Density-matrix bounds for nitrilimine (HCNNH) as the C–N1 bond stretches, (8e, 7o)

The model geometry is C1, with these bond lengths in Å: C–N1 1.19; N1–N2 1.23; C–H1 1.06; N2–H2 1.00. Angles: C–N1–N2 180°, H1–C–N1 136°, H2–N2–N1 115°. Dihedral: H1–C–N2–H2 −98°. From there C–N1 is set to r = 1, 1.19, 1.4, 1.7 and 2 Å, the pieces moving rigidly. At each point H is the Coulomb Hamiltonian of 8 electrons in the 7 natural orbitals of a singlet CASSCF/cc-pVDZ solution, with 7 inner orbitals kept full. This finite model is defined by its integrals in double precision, and its lower bounds say nothing about the continuum.

Orbitals at 1.19 Å (main atomic weights):
1: σ(C–N1); N1 2p 34%, C 2p 31%, N1 2s 23%
2: π(C–N1, N1–N2); N1 2p 56%, N2 2p 34%
3: π(C–N1); N1 2p 54%, C 2p 42%
4: nonbonding; C 2p 50%, N2 2p 36%
5: π*(C–N1, N1–N2); N1 2p 39%, N2 2p 28%, C 2p 25%
6: π*(C–N1); C 2p 57%, N1 2p 36%
7: σ*(C–N1); C 2p 31%, N1 2s 29%, C 2s 26%

E(r) is H's lowest singlet eigenvalue, in millihartree (mEh) from −147.795 hartree. The correlation energy will mean its depth below the restricted Hartree–Fock solution of H that is reached from Φ, the closed-shell determinant of these orbitals with most weight in that state. How do the lower bounds hold up along this path, and do MP2 or coupled cluster fall below them?

Energy bounds are rounded outwards (lower ones down, upper ones up), and MP2, CCSD and CCSD(T) energies towards E. The bounds' gaps, and the percentages that follow, come from the printed numbers.

⟨H⟩ is linear in the one- and two-electron density matrices (the moments), so its minimum under conditions that every state obeys is a lower bound, here certified in interval arithmetic. The minimizing moments are called the optimum. With annihilators a, occupations n = a†a and their total N, ⟨B†B⟩ ≥ 0 for any linear combination B of monomials aa (D), a†a† (Q) or a†a (G). For aaa (T1) or a†aa (T2), the three-electron terms cancel in ⟨B†B + BB†⟩ ≥ 0. The moments are spin-invariant, and obey the sum rules ⟨X(N − 8)⟩ = ⟨XS_z⟩ = 0 for X = 1 or a†a.

Full CI gives the trial state Ψ, which is numerically exact, so the gaps below are the lower bounds' own slack.
r | natural occupations | weight of Φ | correlation energy | E ≤
1 Å | 1.99 1.99 1.96 1.95 0.06 0.04 0.01 | 0.95 | 95.7 | −11.886
1.19 Å | 1.98 1.98 1.94 1.92 0.10 0.06 0.02 | 0.91 | 122 | −124.879
1.4 Å | 1.97 1.96 1.90 1.89 0.14 0.10 0.03 | 0.87 | 143 | −79.721
1.7 Å | 1.97 1.94 1.90 1.83 0.18 0.14 0.05 | 0.83 | 153 | 30.16
2 Å | 1.98 1.94 1.89 1.56 0.45 0.12 0.06 | 0.71 | 181 | 69.731

Lower bounds, with each gap as a share of the correlation energy:
r | DQ | DQG | DQG+T1 | DQG+T1+T2
1 Å | −364 (368%) | −16.29 (4.6%) | −14.32 (2.5%) | −12.201 (0.33%)
1.19 Å | −604 (393%) | −132.70 (6.4%) | −129.02 (3.4%) | −125.545 (0.55%)
1.4 Å | −747 (467%) | −93.16 (9.4%) | −86.73 (4.9%) | −81.093 (0.96%)
1.7 Å | −898 (607%) | 8.0 (14%) | 18.81 (7.4%) | 28.13 (1.3%)
2 Å | −1079 (635%) | 49.83 (11%) | 60.89 (4.9%) | 68.438 (0.71%)
mean seconds | 0.3 | 0.4 | 0.9 | 8.5

Next is the DQG optimum, uncertified. An eigenvalue is the least value of a condition's mean square over B with coefficients of norm 1 (– if above −10⁻⁵).
r | DQG gap | largest difference from Ψ's occupations | T1 eigenvalue | T2 eigenvalue | gap closed by T1
1 Å | 4.404 | 0.0053 | −0.0033 | −0.0056 | 45%
1.19 Å | 7.821 | 0.016 | −0.0087 | −0.014 | 47%
1.4 Å | 13.439 | 0.037 | −0.015 | −0.025 | 48%
1.7 Å | 22.16 | 0.068 | −0.024 | −0.042 | 49%
2 Å | 19.901 | 0.040 | −0.023 | −0.032 | 56%

At 1.19 Å, Ψ has the leading weights |2222000⟩ 0.912, |2220200⟩ 0.030, |2202020⟩ 0.016 (digits are occupations of that point's natural orbitals, in order). The DQG optimum violates T1, for example on orbitals 2 [π(C–N1, N1–N2)], 4 [nonbonding] and 5 [π*(C–N1, N1–N2)]. Take B₁ = a₄↑a₂↓a₂↑ and B₂ = a₅↓a₅↑a₄↑ (braces are anticommutators).
rounded mean of | Ψ | DQG
{B₁†, B₁} = n₂↑n₂↓n₄↑ + (1−n₂↑)(1−n₂↓)(1−n₄↑) = 1 − n₂↑ − n₂↓ − n₄↑ + n₂↑n₂↓ + n₂↑n₄↑ + n₂↓n₄↑ | 0.9443 | 0.9446
{B₂†, B₂} = n₄↑n₅↑n₅↓ + (1−n₄↑)(1−n₅↑)(1−n₅↓) | 0.0084 | 0.0054
{B₁†, B₂} = [n₄↑ + (1−n₄↑)]a†₂↑a†₂↓a₅↓a₅↑ = a†₂↑a†₂↓a₅↓a₅↑ | −0.0780 | −0.0856
In the last column the cross term's size exceeds the Cauchy–Schwarz limit √(0.9446×0.0054) = 0.0714. For B = B₁ + 9B₂, ⟨B†B + BB†⟩ = 0.9446 + 81×0.0054 − 18×0.0856 = −0.1588, against 0.2207 in Ψ. Alone, this 2×2 block gives E ≥ −132.61, closing 1.2% of the gap.

That optimum also violates T2, for example on orbitals 3 [π(C–N1)], 4 [nonbonding] and 5 [π*(C–N1, N1–N2)]. Take B₁ = a†₃↑a₅↑a₄↑ and B₂ = a†₃↓a₅↓a₄↑.
rounded mean of | Ψ | DQG
{B₁†, B₁} = (1−n₃↑)n₄↑n₅↑ + n₃↑(1−n₄↑)(1−n₅↑) = n₃↑ − n₃↑n₄↑ − n₃↑n₅↑ + n₄↑n₅↑ | 0.0037 | 0.0014
{B₂†, B₂} = (1−n₃↓)n₄↑n₅↓ + n₃↓(1−n₄↑)(1−n₅↓) | 0.0063 | 0.0009
{B₁†, B₂} = −[n₄↑ + (1−n₄↑)]a†₃↓a†₅↑a₅↓a₃↑ = −a†₃↓a†₅↑a₅↓a₃↑ | −0.0027 | −0.0045
In the last column the cross term's size exceeds the Cauchy–Schwarz limit √(0.0014×0.0009) = 0.0011. For B = B₁ + B₂, ⟨B†B + BB†⟩ = 0.0014 + 0.0009 − 2×0.0045 = −0.0067, against 0.0046 in Ψ. Alone, this 2×2 block gives E ≥ −132.61, closing 1.2% of the gap.

At 1.7 Å, where the DQG gap is largest in mEh, Ψ has the leading weights |2222000⟩ 0.827, |2220200⟩ 0.054, |2202020⟩ 0.036. The DQG optimum violates T1, for example on orbitals 1 [σ(C–N1)], 2 [π(C–N1, N1–N2)], 3 [mixed] and 6 [π*(N1–N2)]. Take B₁ = a₆↑a₃↑a₁↑ and B₂ = a₆↑a₃↑a₂↑.
rounded mean of | Ψ | DQG
{B₁†, B₁} = n₁↑n₃↑n₆↑ + (1−n₁↑)(1−n₃↑)(1−n₆↑) = 1 − n₁↑ − n₃↑ − n₆↑ + n₁↑n₃↑ + n₁↑n₆↑ + n₃↑n₆↑ | 0.018 | 0.013
{B₂†, B₂} = n₂↑n₃↑n₆↑ + (1−n₂↑)(1−n₃↑)(1−n₆↑) | 0.007 | −0.001
{B₁†, B₂} = [n₃↑n₆↑ − (1−n₃↑)(1−n₆↑)]a†₁↑a₂↑ = −(1 − n₃↑ − n₆↑)a†₁↑a₂↑ | 0.006 | 0.011
The last column's −0.001 for B₂ is already impossible, and the cross term makes it worse. For B = B₁ − B₂, ⟨B†B + BB†⟩ = 0.013 − 0.001 − 2×0.011 = −0.010, against 0.013 in Ψ. Alone, this 2×2 block gives E ≥ 8.3, closing 1.4% of the gap.

That optimum also violates T2, for example on orbitals 1 [σ(C–N1)], 4 [π(C–N1)] and 5 [π*(C–N1)]. For B = a†₁↓a₅↑a₄↑, {B†, B} = (1−n₁↓)n₄↑n₅↑ + n₁↓(1−n₄↑)(1−n₅↑) = n₁↓ − n₁↓n₄↑ − n₁↓n₅↑ + n₄↑n₅↑ has the mean 0.004 in Ψ, but −0.003 in that optimum. Alone, this inequality gains next to nothing.

At 2 Å, Ψ has the leading weights |2222000⟩ 0.709, |2220200⟩ 0.192, |2202020⟩ 0.038. The DQG optimum violates T2, for example on orbitals 1 [σ(C–N1)], 2 [σ*(C–N1)], 4 [π(C–N1)] and 7 [C 2p]. Take B₁ = a†₄↓a₇↓a₂↑ and B₂ = a†₄↓a₇↓a₁↑.
rounded mean of | Ψ | DQG
{B₁†, B₁} = n₂↑(1−n₄↓)n₇↓ + (1−n₂↑)n₄↓(1−n₇↓) = n₄↓ − n₂↑n₄↓ + n₂↑n₇↓ − n₄↓n₇↓ | 0.009 | 0.001
{B₂†, B₂} = n₁↑(1−n₄↓)n₇↓ + (1−n₁↑)n₄↓(1−n₇↓) | 0.009 | −0.001
{B₁†, B₂} = [(1−n₄↓)n₇↓ − n₄↓(1−n₇↓)]a†₂↑a₁↑ = −(n₄↓ − n₇↓)a†₂↑a₁↑ | 0.003 | 0.006
The last column's −0.001 for B₂ is already impossible, and the cross term makes it worse. For B = B₁ − B₂, ⟨B†B + BB†⟩ = 0.001 − 0.001 − 2×0.006 = −0.012, against 0.012 in Ψ. Alone, this 2×2 block, the better of two tried, gives E ≥ 50.03, closing 1.0% of the gap.

MP2, CCSD (iterated from the CISD amplitudes) and CCSD(T) are floating-point values for the same H, on the restricted Hartree–Fock solution that Φ relaxes to. A ? means that the printed bounds do not decide. Unmarked values lie above E.
r | HOMO–LUMO gap (hartree) | MP2 | CCSD | CCSD(T)
1 Å | 0.67 | −2.1 | −10.86 | −11.34
1.19 Å | 0.56 | −108.4 | −121.8 | −123.85
1.4 Å | 0.52 | −46.6 | −73.5 | −78.34
1.7 Å | 0.47 | 76.5 | 37.5 | 31.50
2 Å | 0.33 | 133.6 | 73.7 | 69.34 ?
None of the values shown falls below a lower bound.

One point's lower bound and another's upper bound enclose E(2 Å) − E(1.19 Å), which the trial energies put at 194.61.
conditions | at least | at most | width over that
DQG | 49.83 − (−124.879) = 174.709 | 69.731 − (−132.70) = 202.431 | 14%
DQG+T1 | 60.89 − (−124.879) = 185.769 | 69.731 − (−129.02) = 198.751 | 6.7%
DQG+T1+T2 | 68.438 − (−124.879) = 193.317 | 69.731 − (−125.545) = 195.276 | 1.0%
DQG proves that 1.19 Å is the lowest of these points in this orbital space, whereas DQ cannot rule out 1 Å, 1.4 Å, 1.7 Å or 2 Å.